Gap of a frustration-free condensate with 4 modes

N bosons with annihilators a, b, c, d have the Hamiltonian H/N, where H = B₁†B₁ + B₂†B₂ + 2B₃†B₃ + 2B₄†B₄ + B₅†B₅ + 2B₆†B₆ + 2B₇†B₇ and
B₁ = a² − 2ac
B₂ = ab − ad
B₃ = ab − 2b²
B₄ = ac − 2d²
B₅ = b² − bc
B₆ = b² − cd
B₇ = bd − d²
Bound the least nonzero level Δ as N → ∞.

All bounds are rounded outwards (lower ones down, upper ones up). The percentage width comes from the printed bounds.

H is a sum of positive terms hᵢⱼ, one for each pair of particles. On monomials in the creation operators it acts by differentiation, and is an integer matrix. Two particles: H = [[2,−2,0,0], [−4,6,0,−8], [0,0,2,−4], [0,−4,−2,20]] on a²,ac,bd,d²; H = [[3,−1,−8,0,0], [−1,1,0,0,0], [−4,0,22,−1,−2], [0,0,−2,1,0], [0,0,−4,0,2]] on ab,ad,b²,bc,cd; and H = 0 on any other pair. So a pair term has norm at most 23.98.

Upper bounds. A condensate φ on which every B vanishes has zero energy. Move one boson to an eigenvector of the weighted sum of ∇B∇Bᵀ/|φ|². That state is an eigenstate of H/N up to an error of order 1/√N, so each nonzero eigenvalue x is at least Δ. For example, by amplitudes a:b:c:d,
0:0:1:0 has [[6,0,0,0], [0,1,0,0], [0,0,0,0], [0,0,0,2]], x(x − 1)(x − 2)(x − 6) = 0, so Δ ≤ 1.
2:1:1:1 has [[8,−4,−4,−8], [−4,23,−5,−10], [−4,−5,27,−14], [−8,−10,−14,40]]/7, x(49x³ − 686x² + 2924x − 3808) = 0, so Δ ≤ 2.551.

Lower bounds. H² sums products of pair terms that coincide (≥ 0), share one particle (T) or are disjoint (R ≥ 0). If T + tR ≥ κH for n particles and some fixed t, averaging over the n-subsets of N particles gives T + tR(n − 3)/(N − 3) ≥ κH(N − 2)/(n − 2). For large N the left side is at most H², so Δ ≥ κ/(n − 2).

Lower bounds on Δ as n grows. Knabe's version uses only the n-particle gap ε and the pair term's norm, and the other columns are κ/(n − 2):
n | largest matrix | gap ε of H ≥ | Knabe (ε − 23.98)/(n − 2) | t = 0 | t = 1 | t = 100 | seconds
3 | 19 | 0.3153 | none | fails (≈ −7.0) | fails (≈ −7.0) | fails (≈ −7.0) | 0.02
4 | 34 | 0.9154 | none | fails (≈ −4.2) | fails (≈ −3.6) | 0.0489 | 0.03
5 | 55 | 1.817 | none | fails (≈ −3.1) | fails (≈ −2.2) | 0.980 | 0.03
7 | 119 | 4.535 | none | fails (≈ −2.0) | fails (≈ −0.83) | 0.989 | 0.07
10 | 285 | 8.111 | none | fails (≈ −1.2) | 0.278 | 0.9941 | 0.4

So 0.9941 ≤ Δ ≤ 1, a width of 0.59% of the upper bound. A worst state (uncertified) at n = 10, t = 100 has mean composition ≈0:10:90:≈0%, against 0:0:100:0% for the best condensate above.